Exact dimer ground states of a spin-½ chain with one dimer per cell

Each cell n ∈ ℤ has spins aₙ and bₙ of length ½ (ħ = 1), in that order. With Tₙ = aₙ + bₙ,

H = D + λV, D = Σₙ 0.5 Tₙ², V = Σₙ [bₙ·Tₙ₊₂ + aₙ·Tₙ₊₁ + aₙ₊₁·Tₙ].

Singlets on these dimers have energy 0. Bracket the range −λ₋ ≤ λ ≤ λ₊ in which no state is lower.

Bounds are rounded outwards (lower ones down, upper ones up). Percentages come from the printed bounds.

If C is a spin, or a sum of spins, outside a dimer of total spin T, and has length at most ℓ, then −r T²/2 ≤ C·T ≤ ℓ T²/2, with r = 1 for ℓ = ½ and ℓ + 1 otherwise, the triplet being the worst case. H ≥ 0 as long as each dimer's term in D pays for its terms in λV.

For λ > 0, the terms of V, grouped by dimer, obey (bₙ₋₂ + aₙ₋₁ + aₙ₊₁)·Tₙ ≥ −(5/2) Tₙ²/2, so λ₊ ≥ 2/5. H is also the sum of the translates of

0.12 T₁² + 0.12 T₂² + 0.26 T₃² + λ[b₁·T₃ + 0.18 a₁·T₂ + 0.82 a₂·T₃ + 0.82 a₂·T₁ + 0.18 a₃·T₂],

which on a₁…b₃ first turns negative at |λ| = 0.4124 for total spin 0, 0.4146 for 1 and 1.1241 for 2 (and no sooner for any other), so λ₊ ≥ 0.412.

Any state with ⟨λV⟩ < 0 wins once |λ| > ⟨D⟩/|⟨V⟩|. Trial states that gained little or nothing are left out. As a product state that repeats every cell, couple b₁ with a₂ to a singlet, so that ⟨b₁·a₂⟩ = −3/4. Per cell this has ⟨D⟩ = 3/4 and ⟨V⟩ = −3/4, so λ₊ ≤ 1. The best state of a finite run, with singlets elsewhere, gives λ₊ ≤ 0.6380 on a₁…b₃ (total spin 0), 0.5556 on a₁…b₄ (0), 0.5235 on a₁…b₅ (0) and 0.5091 on a₁…b₆ (0). The shares printed above for a₁…b₃ are rounded, so its optimized bound below is higher. Sharing each term among its copies in a cluster, equally or optimally, gives these lower bounds on λ₊:

best cluster tried of each length | equal shares | optimized | short of 0.5091 by | time
b₁…b₃ | 0.318 | 0.333 | 35% | 0.01 s
a₁…b₃ | 0.348 | 0.4139 | 19% | 0.02 s
a₁…a₄ | 0.334 | 0.414 | 19% | 0.03 s
a₁…b₄ | 0.364 | 0.414 | 19% | 0.04 s
b₁…b₅ | 0.377 | 0.455 | 11% | 0.09 s
a₁…b₅ | 0.380 | 0.462 | 9.3% | 0.2 s
b₁…b₆ | 0.395 | 0.470 | 7.7% | 0.6 s
a₁…b₆ | 0.3939 | 0.471 | 7.5% | 4 s

So 0.471 ≤ λ₊ ≤ 0.5091. The lower bound comes from the row a₁…b₆, and the upper from the finite run a₁…b₆, by separate certificates that are not printed.

For λ < 0, the terms of −V, grouped by dimer, obey −(bₙ₋₂ + aₙ₋₁ + aₙ₊₁)·Tₙ ≥ −(3/2) Tₙ²/2, so λ₋ ≥ 2/3.

As a product state that repeats every cell, point a₁, b₁ up. Per cell this has ⟨D⟩ = 1 and ⟨V⟩ = 3/2, so λ₋ ≤ 2/3. So λ₋ = 2/3 exactly.